A particle in a wavy disc with the harmonics 2 and 6

A hard wall follows (0.6ρ cos t, ρ sin t), with ρ = 1 − 0.15 cos 2t + 0.02 cos 6t. Bound the lowest eigenvalue λ of the continuum −∇² inside.

Bounds, including those on the sums u and v, are rounded outwards (lower ones down, upper ones up). Percentages come from the printed bounds.

The area is 0.60687π, so Faber–Krahn gives λ ≥ 9.529. In polar coordinates, these two sums solve −∇²ψ = k²ψ exactly, for k = 3.47 and 3.61:

u = J₀(3.47r) − 1.1 J₂(3.47r) cos 2θ + 0.42 J₄(3.47r) cos 4θ + 2.1 J₆(3.47r) cos 6θ
v = J₀(3.61r) − J₂(3.61r) cos 2θ + 0.31 J₄(3.61r) cos 4θ + 1.5 J₆(3.61r) cos 6θ

Along the part of the wall that symmetry doesn't repeat, with each term rounded to four decimals and left out if that gives zero:

t | r, θ | u on the wall | v on the wall
0° | 0.522, 0.0° | 0.3334 − 0.3398 + 0.0100 + 0.0014 = 0.0050 | 0.2909 − 0.3263 + 0.0085 + 0.0013 = −0.0256
7.5° | 0.529, 12.4° | 0.3185 − 0.3147 + 0.0068 + 0.0004 = 0.0110 | 0.2754 − 0.3020 + 0.0058 + 0.0004 = −0.0204
15° | 0.552, 24.1° | 0.2723 − 0.2450 − 0.0013 − 0.0016 = 0.0244 | 0.2275 − 0.2346 − 0.0011 − 0.0014 = −0.0096
22.5° | 0.593, 34.6° | 0.1915 − 0.1424 − 0.0118 − 0.0026 = 0.0347 | 0.1443 − 0.1357 − 0.0100 − 0.0023 = −0.0037
30° | 0.653, 43.9° | 0.0748 − 0.0172 − 0.0221 − 0.0006 = 0.0349 | 0.0256 − 0.0163 − 0.0187 − 0.0005 = −0.0099
37.5° | 0.732, 52.0° | −0.0678 + 0.1197 − 0.0289 + 0.0065 = 0.0295 | −0.1163 + 0.1118 − 0.0243 + 0.0057 = −0.0231
45° | 0.825, 59.0° | −0.2096 + 0.2492 − 0.0267 + 0.0185 = 0.0314 | −0.2521 + 0.2286 − 0.0223 + 0.0163 = −0.0295
52.5° | 0.920, 65.3° | −0.3179 + 0.3461 − 0.0103 + 0.0282 = 0.0461 | −0.3486 + 0.3099 − 0.0085 + 0.0248 = −0.0224
60° | 1.004, 70.9° | −0.3777 + 0.3982 + 0.0199 + 0.0217 = 0.0621 | −0.3938 + 0.3467 + 0.0162 + 0.0189 = −0.0120
67.5° | 1.066, 76.0° | −0.3993 + 0.4163 + 0.0555 − 0.0077 = 0.0648 | −0.4027 + 0.3525 + 0.0450 − 0.0067 = −0.0119
75° | 1.105, 80.9° | −0.4028 + 0.4198 + 0.0865 − 0.0486 = 0.0549 | −0.3978 + 0.3480 + 0.0697 − 0.0420 = −0.0221
82.5° | 1.125, 85.5° | −0.4018 + 0.4208 + 0.1064 − 0.0815 = 0.0439 | −0.3925 + 0.3446 + 0.0855 − 0.0703 = −0.0327
90° | 1.130, 90.0° | −0.4012 + 0.4213 + 0.1131 − 0.0937 = 0.0395 | −0.3907 + 0.3438 + 0.0908 − 0.0808 = −0.0369

A fine grid with a bound on the second derivative proves u ≥ 0.0049 and v ≤ −0.0036 on the whole wall. As v(0) = 1, a nodal domain of v lies inside, so λ ≤ 3.61² = 13.0321. If u were negative somewhere inside, that nodal domain would have the level 3.47², and so by Faber–Krahn an area of at least 0.4802π. For r ≤ 0.4, |Jₘ(x)| ≤ (x/2)ᵐ/m! gives u ≥ J₀(1.388) − 0.270 > 0. The remaining area 0.44687π is too small. So u is positive, and by Barta λ ≥ 3.47² = 12.0409. Linear programs for the coefficients, which must leave a margin for the gaps in the grid, give:

highest order | lower | upper | gap/upper | time
0 | 4.52 | none found | – | 0.2 s
2 | 12.1 | 13.3 | 9.0% | 0.4 s
4 | 12.25 | 13.09 | 6.4% | 0.4 s
8 | 12.55 | 12.79 | 1.9% | 0.6 s
14 | 12.657 | 12.684 | 0.21% | 0.8 s
22 | 12.659 | 12.682 | 0.18% | 1.2 s
34 | 12.659 | 12.682 | 0.18% | 1.5 s

The best lower bound, 12.659, beats Faber–Krahn by 33%.